Anticommutation bounds for the Kitaev model in a field on an 8-site fragment of the honeycomb lattice

With Pauli matrices X, Y, Z on 8 sites, H is the sum of
−XᵢXⱼ on i–j = 1–2, 3–4, 5–7
−2YᵢYⱼ on i–j = 1–4, 3–5, 6–8
−ZᵢZⱼ on i–j = 4–6, 7–8
−2Zᵢ on every site
Bound its lowest eigenvalue E₀.

Bounds, including those on the stars' eigenvalues, are rounded outwards (lower ones down, upper ones up). Percentages come from the printed bounds.

The 16 terms alone give E₀ ≥ −5×1 − 11×2 = −27. If strings P anticommute in pairs, (Σ cP)² = Σ c². Split H into such groups, and add up their minima:
  −X₁X₂ − 2Y₁Y₄ − 2Z₁ ≥ −3
  −X₃X₄ − 2Z₃ ≥ −√5
  −X₅X₇ − 2Y₃Y₅ − 2Z₅ ≥ −3
  −2Y₆Y₈ − 2Z₆ ≥ −√8
  the 6 terms left, one by one, ≥ −10
So E₀ ≥ −2×3 − √5 − √8 − 2×1 − 4×2 ≥ −21.065.

Halving some terms between two groups does better:
  −0.5X₁X₂ − Y₁Y₄ − 2Z₁ ≥ −√5.25
  −0.5X₁X₂ − 2Z₂ ≥ −√4.25
  −0.5X₃X₄ − Y₁Y₄ − 2Z₄ ≥ −√5.25
  −0.5X₃X₄ − Y₃Y₅ − 2Z₃ ≥ −√5.25
  −0.5X₅X₇ − Y₃Y₅ − 2Z₅ ≥ −√5.25
  −0.5X₅X₇ − 2Z₇ ≥ −√4.25
  −Y₆Y₈ − 2Z₆ ≥ −√5
  −Y₆Y₈ − 2Z₈ ≥ −√5
  −Z₄Z₆ ≥ −1
  −Z₇Z₈ ≥ −1
So E₀ ≥ −4×√5.25 − 2×√4.25 − 2×√5 − 2×1 ≥ −19.761.

Or split H into stars, each with the field on a site and half of each of its bonds. Their lowest eigenvalues are at least −2.292 for {1,3,5}, −2.062 for {2}, −2.739 for {4}, −2.693 for {6,8} and −2.55 for {7}, so E₀ ≥ −19.613.

From above, take a stabilizer state with Z₁ = Z₂ = Z₃ = Z₄ = Z₅ = Z₆ = Z₇ = Z₈ = +1. Then Z₄Z₆ = Z₄·Z₆ = +1 and Z₇Z₈ = Z₇·Z₈ = +1. The other 6 terms average 0, as each anticommutes with one of these (X₁X₂ with Z₁, X₃X₄ with Z₃, X₅X₇ with Z₅, Y₁Y₄ with Z₁, Y₃Y₅ with Z₃, Y₆Y₈ with Z₆). So E₀ ≤ −8×2 − 2×1 = −18.

Diagonalization certifies −19.47601 ≤ E₀ ≤ −19.47600. Relative to that upper bound, the groups are 1.5% off, the stars 0.70% and the stabilizer state 7.6%. A moment bound minimizes ⟨H⟩ requiring only ⟨O†O⟩ ≥ 0, for O in the span of 1 and:
  the 24 single Paulis (68 moments after symmetry): E₀ ≥ −19.769, 1.5% off
  the 16 terms, knowing only which anticommute (Lovász): E₀ ≥ −19.569, 0.48% off
  the terms, with their true products (109 moments): E₀ ≥ −19.507, 0.16% off
  + all strings on a site or bond (502 moments, 0.1 s): E₀ ≥ −19.47615, <0.001% off
  + products of touching terms (569 moments, 0.1 s): E₀ ≥ −19.47604, <0.001% off
  + products of any two terms (1401 moments, 2 s): E₀ ≥ −19.47601, <0.001% off

Uncertified means of each type of term:
term | Lovász | last relaxation | a ground state
XX | 0.215 | 0.192 | 0.192
YY | 0.391 | 0.372 | 0.372
ZZ | 0.921 | 0.900 | 0.900
Z | 0.921 | 0.929 | 0.929